The best order of 8 unequal inverse-square repellers in a linear harmonic trap

8 classical particles move on the x axis: 7 of kind A (charge q = 1, trap energy 2x²) and 1 of kind B (charge q = 3, trap energy 1.5x²). A pair at distance r adds qq′/r². Find the order in the ground state, and enclose its energy E₀.

Bounds, including the cost of other orders, are rounded outwards (lower ones down, upper ones up), and the closest rival's energy down and its slack up. Percentages come from the printed bounds.

Clusters first. Write each trap energy as kx²/2. The k total 31, so Lagrange's identity bounds the trap energy below by Σ_pairs kk′r²/62, and each pair can be minimized alone.
pair | number | energy | best r | minimum
AA | 21 | (8/31)r² + 1/r² | 1.403 | 1.0160
AB | 7 | (6/31)r² + 3/r² | 1.984 | 1.5240
So E₀ ≥ 32.00. The sum of a triple's three such pair energies has the minimum (certified as below) AAA 3.7330 (×35), AAB 4.6241 (×21). Each pair lies in 6 triples, and dividing the total by 6 gives E₀ ≥ 37.96. The 70 clusters of 4, divided by 15, give 42.95. The 56 clusters of 5, divided by 20, give 47.33.

In a fixed order each pair energy is convex in x′ − x, so it lies above its tangent at trial positions, a constant force 2qq′/r³. The particles then decouple. With G the net force on one from the others, minimizing kx²/2 − Gx gives E ≥ E_trial − Σ (kx − G)²/(2k) for that whole order. Take AAAAAAAB at −2.06, −1.39, −0.8, −0.25, 0.3, 0.85, 1.46, 2.52. For each later particle, a row gives the distance, the pair energy and the force on that particle.
A₁ | 0.67, 2.228, 6.65 | 1.26, 0.63, 1 | 1.81, 0.305, 0.337 | 2.36, 0.18, 0.152 | 2.91, 0.118, 0.081 | 3.52, 0.081, 0.046 | 4.58, 0.143, 0.062
A₂ | 0.59, 2.873, 9.738 | 1.14, 0.769, 1.35 | 1.69, 0.35, 0.414 | 2.24, 0.199, 0.178 | 2.85, 0.123, 0.086 | 3.91, 0.196, 0.1
A₃ | 0.55, 3.306, 12.021 | 1.1, 0.826, 1.503 | 1.65, 0.367, 0.445 | 2.26, 0.196, 0.173 | 3.32, 0.272, 0.164
A₄ | 0.55, 3.306, 12.021 | 1.1, 0.826, 1.503 | 1.71, 0.342, 0.4 | 2.77, 0.391, 0.282
A₅ | 0.55, 3.306, 12.021 | 1.16, 0.743, 1.281 | 2.22, 0.609, 0.548
A₆ | 0.61, 2.687, 8.811 | 1.67, 1.076, 1.288
A₇ | 1.06, 2.67, 5.038
particle | G | kx | slack
A₁ | −8.328 | −8.24 | 0.000968
A₂ | −5.216 | −5.56 | 0.0148
A₃ | −3.568 | −3.2 | 0.0169
A₄ | −0.498 | −1 | 0.0315
A₅ | 0.24 | 1.2 | 0.115
A₆ | 4.129 | 3.4 | 0.0664
A₇ | 5.759 | 5.84 | 0.000820
B₈ | 7.482 | 7.56 | 0.00101
The rows' pair energies sum to 3.685 + 4.51 + 4.967 + 4.865 + 4.658 + 3.763 + 2.67, and the trap adds 29.170. The minimum for AAAAAAAB is therefore in [58.04, 58.29].

trial for AAAAAAAB | lower | upper | gap/E₀
equal spacing 0.7 from −2.35, matched to the equilibrium | −17 | 64 | 139%
equilibrium rounded to 0.1 | 46 | 59 | 22%
equilibrium rounded to 0.01 | 58.04 | 58.29 | 0.43%
equilibrium rounded to 0.001 | 58.2823 | 58.2842 | 0.0033%
Measured from the final upper bound, the cluster bounds leave 45%, 35%, 26% and 19%.

The closest rival, AAAAAABA, taken at −2.11, −1.44, −0.86, −0.31, 0.23, 0.78, 1.62, 2.49, has the unbalanced forces 0.048, −0.081, 0.249, −0.181, −0.517, 0.641, −0.061, −0.077, so it can't go below its energy less its slack, 64.737 − 0.100 = 64.637. Certifying all 4 orders (up to reflection) at their equilibria, in interval arithmetic, took under 0.01 s.
rank | order | spacings | E, at least
1 | AAAAAAAB | 0.67, 0.59, 0.55, 0.54, 0.56, 0.61, 1.06 | 58.2841
2 | AAAAAABA | 0.67, 0.58, 0.55, 0.54, 0.56, 0.84, 0.87 | 64.73
3 | AAAAABAA | 0.66, 0.58, 0.54, 0.54, 0.76, 0.78, 0.66 | 68.21
4 | AAAABAAA | 0.66, 0.57, 0.55, 0.74, 0.74, 0.58, 0.66 | 69.80
The first equilibrium's energy is at most 58.2842. So 58.2841 ≤ E₀ ≤ 58.2842, and the ground state is AAAAAAAB. Any inequivalent order costs at least 6.4 more, about 11% of E₀.